Is there a bond in the 3dπ state of an electron and the charges 1 and 2/3?

An electron in ℝ³ has H = −½Δ − 1/r_A − 2/(3r_B) in atomic units, with A and B fixed R apart. In ξ = (r_A+r_B)/R and η = (r_B−r_A)/R, the level that becomes 3d in the united atom, 3dπ, has axial angular momentum m = 1, no node in ξ and one node in η. With its energy E(R), does W = E + 2/(3R) have a well, or dip under its limit at infinite R?

Bounds are rounded outwards (lower ones down, upper ones up), with the well's depth rounded down and distances after "good to" up. The percentage comes from the printed numbers.

2pπ and 3dπ never cross, so at large R they end at −1/8 (n = 2 on A) and −1/18 (n = 2 on B) (in a tie B's state is lower, as it feels the larger neighbour), 3dπ with parabolic numbers n₁ = 0, n₂ = 0. There W ≈ −1/18 − 1/(3R) + 27/(2R³) (uncertified), which attracts at long range through the charges 1 and −1/3 of the fragments.

With E = −2p²/R², 2r_Ar_B(H−E) is the sum of X = −∂(ξ²−1)∂ + 1/(ξ²−1) + p²(ξ²−1) − (5/3)Rξ on ξ > 1 and Y = −∂(1−η²)∂ + 1/(1−η²) + p²(1−η²) − (1/3)Rη on |η| < 1. X's lowest eigenvalue α and Y's second β grow with p and cancel at the level, so 3dπ lies above a trial energy exactly when α + β > 0 there. On Laguerre and Legendre series, X and Y are diagonal plus a sum of squares. Dropping the squares beyond a cut gives exact floors under α and β, and zeroing the coefficients beyond it gives ceilings.
An uncertified scan of the curve suggests three distances, and their energies the trial value W = −0.0798, where p² = (1/3)R + 0.0399R²:
R = 10, p² ≈ 7.3233: α ≥ −10.5 and β ≥ 10.6, so α + β ≥ 0.1.
R = 12, p² ≈ 9.7456: α ≤ −12.34 and β ≤ 12.32, so α + β ≤ −0.02.
R = 14, p² ≈ 12.487: α ≥ −14.24 and β ≥ 14.27, so α + β ≥ 0.03.
So W is under −0.0798 at 12 but above it at 10 and 14, and has a minimum between. Shorter cuts at N Laguerre and L Legendre terms show how many that takes:
N | L | W(10) ≥ | W(12) ≤ | W(14) ≥ | well? | time
2 | 3 | −0.10311 | −0.07747 | −0.13645 | undecided | 10 ms
2 | 5 | −0.07854 | −0.08001 | −0.08151 | undecided | 10 ms
2 | 7 | −0.07788 | −0.08005 | −0.07964 | yes | 10 ms
3 | 7 | −0.07776 | −0.08008 | −0.07952 | yes | 10 ms

Closer triples narrow it. W(12.4) is at least 9.0×10⁻⁶ under W(12.2) and 1.4×10⁻⁵ under W(12.6). W(12.38) is at least 5.3×10⁻⁸ under W(12.36) and 1.8×10⁻⁷ under W(12.4). So a minimum lies within 0.02 of 12.38, where W ≤ −0.08012.

Here are more enclosures along 3dπ. The kinetic energy T, and W's slope, which the virial theorem gives as −(W+T)/R from unrounded values, are uncertified.
R | E | W + 1/18 | T | slope
7.4 | [−0.1545, −0.1544] | [−0.0089, −0.0087] | 0.131 | −0.0090
9.9 | [−0.1449, −0.1448] | [−0.0221, −0.0219] | 0.102 | −0.0025
12.4 | [−0.1339, −0.1338] | [−0.0246, −0.0244] | 0.0799 | 1×10⁻⁵
15 | [−0.1232, −0.1231] | [−0.0232, −0.0231] | 0.0652 | 0.00090
20 | [−0.1069, −0.1068] | [−0.0181, −0.0179] | 0.0534 | 0.0010
31 | [−0.0879, −0.0878] | [−0.0109, −0.0107] | 0.0547 | 0.00037
40 | [−0.0806, −0.0805] | [−0.0084, −0.0082] | 0.0555 | 0.00021

To cover the gaps between these points, note that the product RE falls as R grows, with slope −T. So a floor under E at R keeps W ≥ −0.1 inwards as far as (RE + 2/3)/(−0.1):
E(40) ≥ −0.0806 gives RW ≥ −3.224 + 2/3, good to 26.
E(26) ≥ −0.0944 gives RW ≥ −2.4544 + 2/3, good to 17.9.
E(17.9) ≥ −0.113 gives RW ≥ −2.0227 + 2/3, good to 13.6.
E(13.6) ≥ −0.129 gives RW ≥ −1.7544 + 2/3, good to 10.9.
E(10.9) ≥ −0.141 gives RW ≥ −1.5369 + 2/3, good to 8.8.
E(8.8) ≥ −0.15 gives RW ≥ −1.32 + 2/3, good to 6.6.
E(6.6) ≥ −0.157 gives RW ≥ −1.0362 + 2/3, good to 3.7.
E(3.7) ≥ −0.16 gives RW ≥ −0.592 + 2/3, good to 0.
That is 8 steps. W ≥ −0.085 takes 17 steps (0.2 s). W ≥ −0.0808 takes 48 steps (0.5 s).

So the least W for R ≤ 40 is in [−0.0808, −0.08012], a gap of 2.8% of the depth 0.0245 that comes next. 3dπ is bound by at least 0.0245 hartree (0.66 eV) against −1/18. Multiplying both charges by t, at R/t, multiplies E by t² and the repulsion by t³, so it stays bound for t < 1 + 0.0245×12.38/(2/3), which is at least 1.45.